Branching on symmetry in a 2-RDM bound: 8 electrons in 7 orbitals of malonaldehyde enol with its C3–C4 bond stretched to 1.85 Å

Malonaldehyde enol (C₃H₄O₂, SMILES O=C/C=C\O, with its heavy atoms numbered from the left), with its C3–C4 bond stretched from 1.34 to 1.85 Å. Bond lengths in Å: O1–C2 1.21; C3–H7 1.08. We keep 8 electrons in 7 localized RHF/6-31G* orbitals, and freeze the other 30. Filled in the mean field: 1 = σ(C3–H7), 2 = σ(C3–C4), 3 = π(O1–C2), 4 = π(C3–C4). Empty: 5 = σ*(C3–C4), 6 = π*(O1–C2), 7 = σ*(C3–H7).

H = Σ h_pq E_pq + ½ Σ (pq|rs)(E_pq E_rs − δ_qr E_ps), where E_pq = a_p†a_q + b_p†b_q, and a and b annihilate up and down electrons. Our bounds are for this finite model, defined by these rounded integrals, with h_pq = h_qp, (pq|rs) = (qp|rs) = (rs|pq) and all others zero. Repulsion integrals under 10 were replaced by their mean field. All energies are in millihartree.
h11 = −3295, h22 = −3078, h33 = −2350, h44 = −2750, h55 = −2705, h66 = −2177, h77 = −2342, h12 = −112, h15 = −18, h17 = −326, h25 = −297, h27 = −31, h34 = −52, h36 = 92, h46 = −171, h57 = −52
(11|11) = 703, (11|22) = 344, (11|33) = 220, (11|44) = 398, (11|55) = 425, (11|66) = 282, (11|77) = 647, (22|22) = 614, (22|33) = 183, (22|44) = 395, (22|55) = 560, (22|66) = 243, (22|77) = 342, (33|33) = 603, (33|44) = 235, (33|55) = 206, (33|66) = 485, (33|77) = 217, (44|44) = 414, (44|55) = 431, (44|66) = 312, (44|77) = 386, (55|55) = 595, (55|66) = 279, (55|77) = 422, (66|66) = 521, (66|77) = 279, (77|77) = 649
(12|12) = 12, (14|14) = 29, (15|15) = 28, (17|17) = 154, (24|24) = 33, (25|25) = 149, (27|27) = 14, (34|34) = 10, (36|36) = 129, (45|45) = 21, (46|46) = 49, (47|47) = 16, (57|57) = 25
(11|15) = −13, (11|17) = 16, (11|25) = 100, (11|27) = 32, (11|36) = −28, (11|46) = 69, (22|12) = 21, (22|15) = 34, (22|17) = 71, (22|25) = −44, (22|27) = −15, (22|34) = −19, (22|36) = −34, (22|46) = 57, (22|57) = 11, (33|15) = −14, (33|17) = 15, (33|25) = 29, (33|34) = 14, (33|36) = 107, (33|46) = −63, (33|57) = −12, (44|12) = 10, (44|17) = 79, (44|25) = 55, (44|36) = −45, (44|46) = 47, (44|57) = −10, (55|12) = 19, (55|15) = 23, (55|17) = 104, (55|25) = 33, (55|34) = −15, (55|36) = −38, (55|46) = 69, (66|15) = −11, (66|17) = 42, (66|25) = 51, (66|34) = 32, (66|36) = −16, (66|46) = −62, (66|57) = −18, (77|15) = −11, (77|17) = −12, (77|25) = 100, (77|27) = 28, (77|36) = −28, (77|46) = 65
(12|15) = 16, (12|17) = 18, (12|25) = 10, (12|57) = 11, (14|16) = 15, (14|24) = 12, (14|47) = 18, (14|67) = 11, (15|57) = 21, (16|47) = 10, (17|25) = 38, (17|27) = −11, (17|36) = −12, (17|46) = 24, (24|26) = 10, (24|45) = 10, (25|27) = 10, (25|46) = 19, (25|57) = −12, (27|57) = 14, (34|36) = −22, (34|46) = −16

We want a narrow window on the energy E of the lowest singlet. Does symmetry help more than further positivity conditions? The variational 2-RDM (two-electron reduced density matrix) lower bound, or bootstrap, is a semidefinite program. Its unknowns are the one- and two-body moments (expectation values), and it minimizes ⟨H⟩ under conditions that the true state meets. The moments that it finds, the minimizer, need not be those of any state. They can be taken real, and averaged over spin rotations and the changes of orbitals' signs that leave H unchanged. We start with the sum rules ⟨N⟩ = 8, ⟨E_pq N⟩ = 8⟨E_pq⟩ and ⟨S²⟩ = 0, and with ⟨O†O⟩ ≥ 0 for every O that removes two electrons (the P condition), adds two (Q) or moves one (G). Our plan from the start is to branch on a symmetry. In the first step we compare that with some cheap conditions, and then we set a target for the gap. At each later step we try further conditions, going on to larger ones, up to a limit, if none gains much. We shortlist them by their results, and from that list keep the cheapest that meets the target, or else the cheapest that gains at least half as much as the best.

For orbital 1, say, n1 = E11, m1 = 2 − n1, S1 is its spin, and z1, s1 and d1 project on zero, single and double occupation. A configuration lists the number of electrons in each orbital. The upper bound comes from a trial state, here the lowest singlet eigenvector, at −13736.328. Its main configurations, with their weights rounded down, are 2222000 95.4%, 2202020 1.7%, 2022200 1.2%, 0222002 0.66%, 2212010 0.17%, 2220020 0.17%. Numbers are computed in floating point unless they are called proved. Proved bounds are rounded outwards. Unproved energies and gains can be off by 1 in their last digit, as we round them so that they add up. Working uses the printed numbers, an expectation value given without working uses the unrounded moments, and a 0 may be a small number rounded.

Step 1. P, Q and G give −13739.436, which leaves a gap of 3.108. We show a few of the moments, rounded, in units of 10⁻⁴. We mostly pick ones that differ a lot from the trial state's, or that a test below depends on.
moment | meaning | trial state | minimizer
m1n5 | holes in σ(C3–H7) times electrons in σ*(C3–C4) | 26 | 132
m1n7 | holes in σ(C3–H7) times electrons in σ*(C3–H7) | 305 | 340
m3m4 | holes in π(O1–C2) times holes in π(C3–C4) | 1 | 108
m4n5 | holes in π(C3–C4) times electrons in σ*(C3–C4) | 31 | 163
n5n6 | electrons in σ*(C3–C4) times electrons in π*(O1–C2) | 20 | 210
E54² | a pair from π(C3–C4) to σ*(C3–C4) | −462 | −948
E64² | a pair from π(C3–C4) to π*(O1–C2) | −831 | −1050
Against the trial state, the minimizer changes the terms of H that move no electrons by +4.35. Among the others, it saves most on moving a pair from π(C3–C4) to π*(O1–C2) (−1.07), then a pair from π(C3–C4) to σ*(C3–C4) (−1.02), then a pair from σ(C3–H7) to σ*(C3–C4) (−0.99).
With K = n5 + n6 + n7 electrons excited, ⟨K(K − 1)⟩/⟨K⟩ would be 1 for double excitations alone. It is 1.03 in the trial state and 1.70 in the minimizer, whose excitations come in larger bunches.

To find the numbered tests, we scan thousands of simple inequalities at the minimizer, and pick a few that it breaks, favouring short ones with a large estimated gain.

(1) An odd number of electrons in σ(C3–H7), σ*(C3–C4) and σ*(C3–H7) leaves a net spin. With Y = m1 − n5 − n7 + 1 and T = S1 + S5 + S7, Y + 2Tz is odd, so its square is at least 1, and averaging over rotations gives 3Y² + 4T² ≥ 3.
⟨Y²⟩ = ⟨1 + 3 m1 − n5 − n7 + 2 z1 + 2 d5 + 2 d7 − 2 m1n5 − 2 m1n7 + 2 n5n7⟩ = 10000 + 3(180) − 359 − 187 + 2(83) + 2(166) + 2(81) − 2(132) − 2(340) + 2(93) = 9896
⟨T²⟩ = ⟨¾ s1 + ¾ s5 + ¾ s7 + 2 S1·S5 + 2 S1·S7 + 2 S5·S7⟩ = ¾(14) + ¾(27) + ¾(25) + 2(−1) + 2(−12) + 2(−5) = 13.5
⟨3Y² + 4T² − 3⟩ = 3(9896) + 4(13.5) − 30000 = −258, which is impossible. The trial state gives 25.

Erdahl's T1 condition is ⟨O†O + OO†⟩ ≥ 0 for any sum O of products of three annihilators. The three-body terms cancel. Braces limit O to some orbitals. Three sets in braces give the orbitals for each of O's three factors. We can ask that a few orbitals have a positive reduced density matrix, with only the electron numbers and spins that the other orbitals can complete. Its higher moments are new unknowns, shared with any other condition on those orbitals.
A condition's cost is its number of Lagrange multipliers: one for an equation or inequality, and r(r + 1)/2 for each spin block with r rows, which makes 3724 for P, Q and G. Its least eigenvalue is that of its matrix at the current minimizer, in the moments' units, with a row for each distinct product of operators. Its gain is the rise in the bound when we add it and solve again. A density matrix has a row for each allowed state. Higher moments are chosen to make the least eigenvalue as large as possible, even where kept conditions share them.
To search for good orbitals for a type of condition, we estimate the gains of many choices, solve with up to three of the most promising, and list the best. Other candidates may just take the orbitals of a numbered test. In all we solve with 8 conditions, and list 5.
condition | cost | least eigenvalue | gain
(1) alone | 1 | – | 0.083
T1 on {3,4,6} | 37 | −23 | 0.491
T1 on {1}{2,5,7}{2,5,7} | 51 | −20 | 0.456
density matrix of {3,4,6} | 105 | −2.3 | 0.764
density matrix of {1,5,7} | 105 | −0.96 | 0.643

Now consider symmetry. Every term of H changes the number of electrons in {3,4,6} by an even amount, so an eigenstate can be taken to have a definite parity there, which is that of the number of singly occupied orbitals.
{3,4,6} is even in the trial state, which requires four inequalities. The minimizer does worst on s3 + s4 − s6 ≥ 0, with ⟨s3 + s4 − s6⟩ = 29 + 5 − 30 = 4, which passes this test.

We can add the density matrix of such a set with both parities, or branch: solve once with only its even states and once with only its odd ones, and take the lower of the two bounds.
orbitals | both parities | even | odd | gain
{3,4,6} | −13738.672 | −13738.617 | −13470.950 | 0.819
As planned, we branch on {3,4,6}, which gains more than the best of the conditions above, though we put a low cap on their cost. The density matrix with both parities already gives 0.764 of that gain. Adding all of T1 instead would gain 2.188 at a cost of 6958. The odd branch is already above the trial state, so only the even one needs more work, and its gap is 2.289. We set a target of 0.5. From now on, a density matrix keeps only the states that can occur in that branch.

Step 2.
moment | meaning | trial state | minimizer
z1 | σ(C3–H7) empty | 72 | 82
m1m2 | holes in σ(C3–H7) times holes in σ(C3–C4) | 19 | 94
m1n5 | holes in σ(C3–H7) times electrons in σ*(C3–C4) | 26 | 129
n5n6 | electrons in σ*(C3–C4) times electrons in π*(O1–C2) | 20 | 167
E51² | a pair from σ(C3–H7) to σ*(C3–C4) | −271 | −593
⟨K(K − 1)⟩/⟨K⟩ is 1.55, against 1.03 in the trial state.

T2 is like T1, but for products of a creator followed by two annihilators. The negative eigenvalues of the whole T1 matrix, over spin orbitals, add up to −578 in those units, with most weight on products of the orbitals 157 (19%), 167 (10%), 236 (8%) and 455 (6%). Those of T2 add up to −3511, led by 2†17 (5%), 4†23 (3%), 3†45 (2%) and 5†25 (2%).

(2) W = S1·S7 − S1·S6 vanishes unless σ(C3–H7) has an unpaired electron. If only orbital 7 has one too, W ≥ −¾, and if only 6 has, W ≥ −¼. If both have, W is 0 in the quartet and ±½√3 in the doublets. So, rounding down, W ≥ −⅞ s1.
⟨⅞ s1 + S1·S7 − S1·S6⟩ = ⅞(15) + (−12) − 8 ≈ −6.9, which is impossible. The trial state gives 5.9. Mixing in 6.9/12.8 ≈ 54% of the trial state would repair it, so alone it can close at most that much of the gap.

(3) An odd number of electrons in σ(C3–H7), σ*(C3–C4) and σ*(C3–H7) leaves a net spin. With Y = m1 − n5 − n7 + 1 and T = S1 − S5 + S7, Y + 2Tz is odd, so 3Y² + 4T² ≥ 3.
⟨Y²⟩ = ⟨1 + 3 m1 − n5 − n7 + 2 z1 + 2 d5 + 2 d7 − 2 m1n5 − 2 m1n7 + 2 n5n7⟩ = 10000 + 3(179) − 334 − 181 + 2(82) + 2(155) + 2(79) − 2(129) − 2(334) + 2(77) = 9882
⟨T²⟩ = ⟨¾ s1 + ¾ s5 + ¾ s7 − 2 S1·S5 + 2 S1·S7 − 2 S5·S7⟩ = ¾(15) + ¾(24) + ¾(22) − 2(1) + 2(−12) − 2(−4) = 27.75
⟨3Y² + 4T² − 3⟩ = 3(9882) + 4(27.75) − 30000 = −243, which is impossible. The trial state gives 62. So alone it can close at most 243/305 ≈ 80% of the gap.

(4) This tests the amplitude for moving a pair from σ(C3–H7) to σ(C3–C4) with the T2 operators u = E21a7, v = E27a1 and w = E12a7, writing (u,v) for ⟨u†v + vu†⟩.
(u,u) = ⟨m1 − ½ m1m2 − ½ m1n7 + ½ m2n7 − 2 S1·S2⟩ = 179 − ½(94) − ½(334) + ½(51) − 2(−2) = −5.5, which is already impossible
(v,v) = ⟨m1 − ½ m1m2 − ½ m1n7 + ½ m2n7 − 2 S2·S7⟩ = 179 − ½(94) − ½(334) + ½(51) − 2(1) = −11.5, which is already impossible
(w,w) = ⟨m2 − ½ m1m2 + ½ m1n7 − ½ m2n7 − 2 S1·S2⟩ = 304 − ½(94) + ½(334) − ½(51) − 2(−2) = 402.5
(u,v) = ⟨−½ m1 + ¼ m1m2 + ¼ m1n7 − ¼ m2n7 + S1·S2 − S1·S7 + S2·S7⟩ = −½(179) + ¼(94) + ¼(334) − ¼(51) + (−2) − (−12) + 1 = 15.75
(u,w) = ⟨E21²⟩ = 90
(v,w) = ⟨−½ E21²⟩ = −½(90) = −45
For O = 4u − 3v − w, (O,O) = 16(−5.5) + 9(−11.5) + 402.5 − 24(15.75) − 8(90) + 6(−45) = −1157, which is impossible. The trial state gives 450. So alone it can close at most 1157/1607 ≈ 72% of the gap.

We solve with 16 conditions, and list 10.
condition | cost | least eigenvalue | gain
(3) alone | 1 | – | 0.067
(4) alone | 1 | – | 0.127
(2) alone | 1 | – | 0.023
density matrix of {1,6} | 15 | −1.9 | 0.012
T2 on {1,7} | 39 | −1.0 | 0.010
T2 on {1,2}†{7}{1,2} | 46 | −18 | 0.212
density matrix of {1,6,7} | 105 | −0.57 | 0.048
density matrix of {1,5,7} | 105 | −0.98 | 0.529
T1 on {1,7}{1,5,7}{2,5,7} | 146 | −17 | 0.483
T2 on {1,2,4}†{1}{5,6,7} | 216 | −12 | 0.285
We keep the density matrix of {1,5,7}, and the gap falls to 1.760.

Step 3.
moment | meaning | trial state | minimizer
z4 | π(C3–C4) empty | 24 | 39
m4n5 | holes in π(C3–C4) times electrons in σ*(C3–C4) | 31 | 122
n5n6 | electrons in σ*(C3–C4) times electrons in π*(O1–C2) | 20 | 132
S4·S7 | spin correlation of π(C3–C4) and σ*(C3–H7) | 2 | 8
E64² | a pair from π(C3–C4) to π*(O1–C2) | −831 | −966
⟨K(K − 1)⟩/⟨K⟩ is 1.48, against 1.03 in the trial state.

The negative eigenvalues of T1 add up to −461, led by 167 (9%), 157 (8%), 457 (7%) and 455 (6%). Those of T2 add up to −3041, led by 4†23 (3%), 2†45 (3%), 3†45 (3%) and 1†17 (2%).

(5) The spin of σ*(C3–H7) can couple to π(C3–C4) only while that holds one electron, and S4·S7 is −¾ in a singlet and ¼ in a triplet. So S4·S7 ≤ ¼ s4.
⟨¼ s4 − S4·S7⟩ = ¼(12) − 8 = −5, which is impossible. The trial state gives 2.2.

T2′ extends T2 by letting each of its two squares add its own single annihilators, on any of the same orbitals, to O.
We solve with 20 conditions, and list 9.
condition | cost | least eigenvalue | gain
(5) for every choice of orbitals | 42 | – | 0.050
T2′ on {4,7} | 81 | −8.2 | 0.025
density matrix of {1,2,7} | 105 | −0.82 | 0.115
T1 on {1,7}{1,5,7}{2,5,7} | 146 | −8.6 | 0.101
T1 on {1,2,5,7} | 220 | −11 | 0.192
T2 on {1,4}†{1,7}{1,4,6} | 308 | −9.8 | 0.325
T1 on {6,7}{1,3,7}{1,4,7} | 345 | −11 | 0.166
T2 on {1,4,7}†{1,7}{1,2,6} | 681 | −7.5 | 0.334
density matrix of {1,4,6,7} | 861 | −0.44 | 0.714
We keep the density matrix of {1,4,6,7}, and the gap falls to 1.046.

Step 4.
moment | meaning | trial state | minimizer
m1m3 | holes in σ(C3–H7) times holes in π(O1–C2) | 9 | 28
m2n6 | holes in σ(C3–C4) times electrons in π*(O1–C2) | 19 | 104
n5n6 | electrons in σ*(C3–C4) times electrons in π*(O1–C2) | 20 | 113
E52² | a pair from σ(C3–C4) to σ*(C3–C4) | −2272 | −2302
E61E26 | electrons from σ(C3–H7) to π*(O1–C2) and from π*(O1–C2) to σ(C3–C4) | −1 | 14
Against the trial state, the minimizer changes the terms of H that move no electrons by +2.38. Among the others, it saves most on moving a pair from σ(C3–C4) to σ*(C3–C4) (−0.45), then two electrons from σ(C3–H7) and σ(C3–C4) to σ*(C3–C4) and σ*(C3–H7) (−0.32), then an electron from π(C3–C4) to π*(O1–C2) (−0.26).
⟨K(K − 1)⟩/⟨K⟩ is 1.36, against 1.03 in the trial state.

The negative eigenvalues of T1 add up to −271, led by 245 (10%), 455 (10%), 367 (9%) and 157 (7%). Those of T2 add up to −1874, led by 2†45 (5%), 4†23 (4%), 3†45 (3%) and 5†25 (3%).

(6) This tests the amplitude for moving an electron from σ(C3–H7) to σ(C3–C4) with the T2 operators u = E16a3, v = E13a6, w = E26a3 and x = E23a6.
(u,u) = ⟨m3 − ½ m1m3 + ½ m1n6 − ½ m3n6 − 2 S1·S6⟩ = 12
(v,v) = ⟨m3 − ½ m1m3 + ½ m1n6 − ½ m3n6 − 2 S1·S3⟩ = 13
(w,w) = ⟨m3 − ½ m2m3 + ½ m2n6 − ½ m3n6 − 2 S2·S6⟩ = 56
(x,x) = ⟨m3 − ½ m2m3 + ½ m2n6 − ½ m3n6 − 2 S2·S3⟩ = 48
(u,v) = ⟨−½ m3 + ¼ m1m3 − ¼ m1n6 + ¼ m3n6 + S1·S3 + S1·S6 − S3·S6⟩ = 11
(u,w) = ⟨½ E21m3 + E61E26⟩ = 23
(u,x) = ⟨−½ E23E31 − ½ E61E26⟩ = −13
(v,w) = ⟨−½ E23E31 − ½ E61E26⟩ = −13
(v,x) = ⟨−½ E21n6 + E23E31⟩ = 11
(w,x) = ⟨−½ m3 + ¼ m2m3 − ¼ m2n6 + ¼ m3n6 + S2·S3 + S2·S6 − S3·S6⟩ = −13
For O = 5u − 4v − 2w + x, (O,O) = 25(12) + 16(13) + 4(56) + 48 − 40(11) − 20(23) + 10(−13) + 16(−13) − 8(11) − 4(−13) = −494, which is impossible. The trial state gives 189. So alone it can close at most 494/683 ≈ 72% of the gap.

We solve with 24 conditions, and list 10.
condition | cost | least eigenvalue | gain
(6) alone | 1 | – | 0.004
(6) with any coefficients | 10 | −11 | 0.004
density matrix of {1,2,7} | 105 | −0.73 | 0.112
density matrix of {1,2,5,7} | 462 | −1.0 | 0.448
T2′ on {1,2,7} | 606 | −5.4 | 0.041
T1 on {1,2,4}{1,4,5}{2,4,5,7} | 650 | −8.8 | 0.202
T2 on {1,2,5}†{1,7}{2,5,7} | 681 | −7.3 | 0.124
T1 on {1,2,4,5,7} | 875 | −9.7 | 0.323
T1 on {2,5,7}{1,3,4,5,7}{1,3,4,5,7} | 1843 | −9.1 | 0.294
T2 on {1,3,4,5,6}†{2,4}{1,4,5} | 1865 | −7.1 | 0.092
We keep the density matrix of {1,2,5,7}, and the gap falls to 0.598.

Step 5.
moment | meaning | trial state | minimizer
m2n6 | holes in σ(C3–C4) times electrons in π*(O1–C2) | 19 | 93
m4n5 | holes in π(C3–C4) times electrons in σ*(C3–C4) | 31 | 99
n5n6 | electrons in σ*(C3–C4) times electrons in π*(O1–C2) | 20 | 96
E52² | a pair from σ(C3–C4) to σ*(C3–C4) | −2272 | −2290
E43m2 | an electron from π(O1–C2) to π(C3–C4), times holes in σ(C3–C4) | 0 | −32
⟨K(K − 1)⟩/⟨K⟩ is 1.24, against 1.03 in the trial state.

The negative eigenvalues of T1 add up to −161, led by 455 (16%), 457 (11%), 245 (9%) and 256 (7%). Those of T2 add up to −1300, led by 2†45 (8%), 4†23 (6%), 3†45 (5%) and 4†45 (3%).

(7) This tests the amplitude for moving a pair from σ(C3–C4) to σ*(C3–C4) with the T2′ operators u = E34a5, v = m2a5, w = E43a5 and x = E52a2.
(u,u) = ⟨m4 − ½ m3m4 + ½ m3n5 − ½ m4n5 − 2 S3·S4⟩ = 72 − ½(9) + ½(25) − ½(99) − 2(−1) = 32.5
(v,v) = ⟨m2 + 2 z2⟩ = 299 + 2(137) = 573
(w,w) = ⟨m3 − ½ m3m4 − ½ m3n5 + ½ m4n5 − 2 S3·S4⟩ = 387 − ½(9) − ½(25) + ½(99) − 2(−1) = 421.5
(x,x) = ⟨1 − m2 − ½ n5 + z2 + ½ m2n5⟩ = 10000 − 299 − ½(312) + 137 + ½(566) = 9965
(u,v) = ⟨E43m2⟩ = −32
(u,w) = ⟨E43²⟩ = 118
(u,x) = 0
(v,w) = ⟨E43m2⟩ = −32
(v,x) = ⟨E52²⟩ = −2290
(w,x) = 0
For O = 12u + 4v − 3w + x, (O,O) = 144(32.5) + 16(573) + 9(421.5) + 9965 + 96(−32) − 72(118) + 24(0) − 24(−32) + 8(−2290) − 6(0) = −1513.5, which is impossible. The trial state gives 3992.

We solve with 19 conditions, and list 10.
condition | cost | least eigenvalue | gain
(7) with any coefficients | 10 | −10 | 0.007
density matrix of {2,3,4} | 105 | −1.0 | 0.044
T2 on {2,5}†{4,6}{1,2,5} | 378 | −13 | 0.045
T1 on {1,2,4,5,7} | 875 | −8.2 | 0.012
T1 on {1,2,5}{3,4,6}{1,2,5,7} | 1206 | −17 | 0.075
T2′ on {2,3,4,5}†{2,5}{2,3,4} | 1588 | −14 | 0.025
T1 on {1,2,3,4,5,6} | 2695 | −19 | 0.083
T2′ on {2,4,5,6} | 2928 | −20 | 0.064
T2 on {2,3,4,5}†{2,4,5}{2,3,5,6} | 3906 | −16 | 0.072
T2′ on {2,3,4,5}†{2,5,6}{2,3,4,5,6} | 5131 | −23 | 0.105
The last addition has cut the gain of T1 on {1,2,4,5,7} from 0.323 to 0.012. We keep T2′ on {2,3,4,5}†{2,5,6}{2,3,4,5,6}, and the gap falls to 0.493.

That meets the target. Without branching, the same additions and the density matrix of {3,4,6} with both parities would leave 0.517. For comparison, the even branch would leave 0.811 with all of T1 at a cost of 6958, or 0.039 with all of T2′ at a cost of 74781.

For the conditions that we kept, the Lagrange multipliers write H as a constant plus terms with nonnegative expectation values (a sum-of-squares certificate, too long to print). Rounding them and the trial state, checking in exact arithmetic and rounding the result outwards proves that the odd branch is at least −13470.951, and that −13736.822 ≤ E ≤ −13736.328.
Evaluating the certificate in the trial state shows where the remaining gap is, rounded so as to add up: 0.018 in P, 0.037 in Q, 0.281 in G, 0.031 in the density matrix of {3,4,6}, 0.002 in the density matrix of {1,5,7}, 0.028 in the density matrix of {1,4,6,7}, 0.014 in the density matrix of {1,2,5,7} and 0.082 in T2′ on {2,3,4,5}†{2,5,6}{2,3,4,5,6}.